Zero-point isotope shift between ⁸⁰Se⁷⁸Se and ⁸⁰Se₂

The ³Σ⁻ state of ⁸⁰Se⁷⁸Se, not rotating and with electron spin ignored, is modelled in cm⁻¹ on the whole line by

H = −0.961411 d²/dx² + V, V = 39210y² + 100y³ + 1500y⁴ − 800y⁵, y = 1 − e⁻ˣ < 1.

Here x = 1.5(r − 2.189) for a bond length r in Å, and the reduced mass 39.4521 u gives the kinetic coefficient K = 0.961411. V was fitted to CCSD(T)/def2-TZVPP energies from 1.99 to 2.47 Å (rms error 0.9 cm⁻¹ about its unrounded minimum) and made to keep a single well outside that range; the rounded numbers define H.

For ⁸⁰Se₂ (reduced mass 39.9583 u) V is the same and K = 0.949231. With E(K) the lowest eigenvalue, bound Δ = E(0.961411) − E(0.949231), and the rms spread of r in ⁸⁰Se⁷⁸Se. All claims are about this model, not about experiment.

Bounds, including derived ones and any figure marked "at least", are rounded outwards (lower ones down, upper ones up). Percentages of Δ come from the printed bounds, and ⟨V⟩ is the printed upper bound less the kinetic energy.

Sturm's theorem gives V ≥ 39216(y + 3×10⁻⁶)² − 0.01, a Morse curve, so at each K used below

E(K) ≥ 1.000003√(39216K) − K/4 − 0.01.

This is 193.9220 for ⁸⁰Se⁷⁸Se and 192.6911 for ⁸⁰Se₂. The state exp(−px − be⁻ˣ) has kinetic energy Kp/2. For ⁸⁰Se⁷⁸Se, p = 201.5 and b = 202 give 96.8621583 and ⟨V⟩ ≈ 97.0826539, so E ≤ 193.9448122, with energy variance 0.003305. For ⁸⁰Se₂, p = 202.8 and b = 203.3 give 96.2520234 and ⟨V⟩ ≈ 96.4616806, so E ≤ 192.7137040, with energy variance 0.003168. From V ≥ 39000y², the next levels are at least 578.7 and 575. Temple's inequality subtracts 0.003305/384.76 and 0.003168/382.29, leaving the lower bounds 193.9448036 and 192.7136956.

Subtracting gives 1.208 ≤ Δ ≤ 1.254 with the Morse bound. But H is linear in K, so E(K) is concave, and the slope Δ/0.01218 lies between those of chords reaching a distance h further out on either side, to fictitious masses. Errors in E are then multiplied by 0.01218/h, while curvature costs more as h grows. With h = 0.04, the Morse formula gives E(1.001411) ≥ 197.9102 and E(0.909231) ≥ 188.5922, so

(197.9102 − 193.9448122)/0.04 ≤ Δ/0.01218 ≤ (192.713704 − 188.5922)/0.04, or 1.207 ≤ Δ ≤ 1.255.

The table repeats this with three grades of bound on E, each also calculated at the fictitious masses. The last multiplies the trial state by a sextic in y (5 ms per mass), which gives [193.9448081, 193.9448082] and [192.7137000, 192.7137001] for the two real ones.

Δ from | Morse | Temple | Temple, 7 functions
subtraction | [1.208, 1.254] | [1.231099, 1.231117] | [1.2311080, 1.2311082]
h = 0.5 | [1.09, 1.47] | [1.09, 1.47] | [1.09, 1.47]
h = 0.1 | [1.193, 1.272] | [1.196, 1.270] | [1.196, 1.270]
h = 0.04 | [1.207, 1.255] | [1.214, 1.249] | [1.214, 1.249]
h = 0.009 | [1.193, 1.269] | [1.224, 1.239] | [1.224, 1.239]
h = 0.002 | [1.08, 1.38] | [1.2264, 1.2358] | [1.2265, 1.2358]

With the Morse bound, subtraction (3.7% of Δ) beats the best chords (3.9%, at h = 0.04). With Temple's, subtraction (0.0015% of Δ) beats the best chords (0.76%, at h = 0.002). With 7 functions, subtraction (1.6×10⁻⁵% of Δ) beats the best chords (0.76%, at h = 0.002). The table's best ends give 1.2311080 ≤ Δ ≤ 1.2311082 cm⁻¹. The harmonic rule √39210·(√0.961411 − √0.949231) = 1.233796 is too high by at least 0.0026; less the Morse term 0.01218/4 it is 1.230751, too low by at least 0.00035.

The slope dE/dK is ⟨−d²/dx²⟩. Chords to K = 0.961411 ± 0.001, with 11 functions, put it between 100.728 and 100.781, so Heisenberg's inequality gives Var x ≥ 1/(4·100.781). In the other direction, the sum rule Σₙ(Eₙ − E₀)|x₀ₙ|² = 0.961411 gives Var x ≤ 0.961411/(E₁ − E₀). From V ≥ 39200y², E₂ ≥ 964, and Lehmann's method with 10 functions proves E₁ − E₀ ≥ 386.507. Dividing by the scale 1.5 Å⁻¹, the rms spread of r in ⁸⁰Se⁷⁸Se lies in [3.3203, 3.3250] pm. A grid solution has 3.3229 pm, with 0.25% of the sum rule beyond n = 1 (both uncertified). The harmonic value 3.31720 pm is too low by at least 0.0030 pm.

Gaps and ratios use the printed bounds unless stated. Intermediate decimals and uncertified values are each rounded from full precision.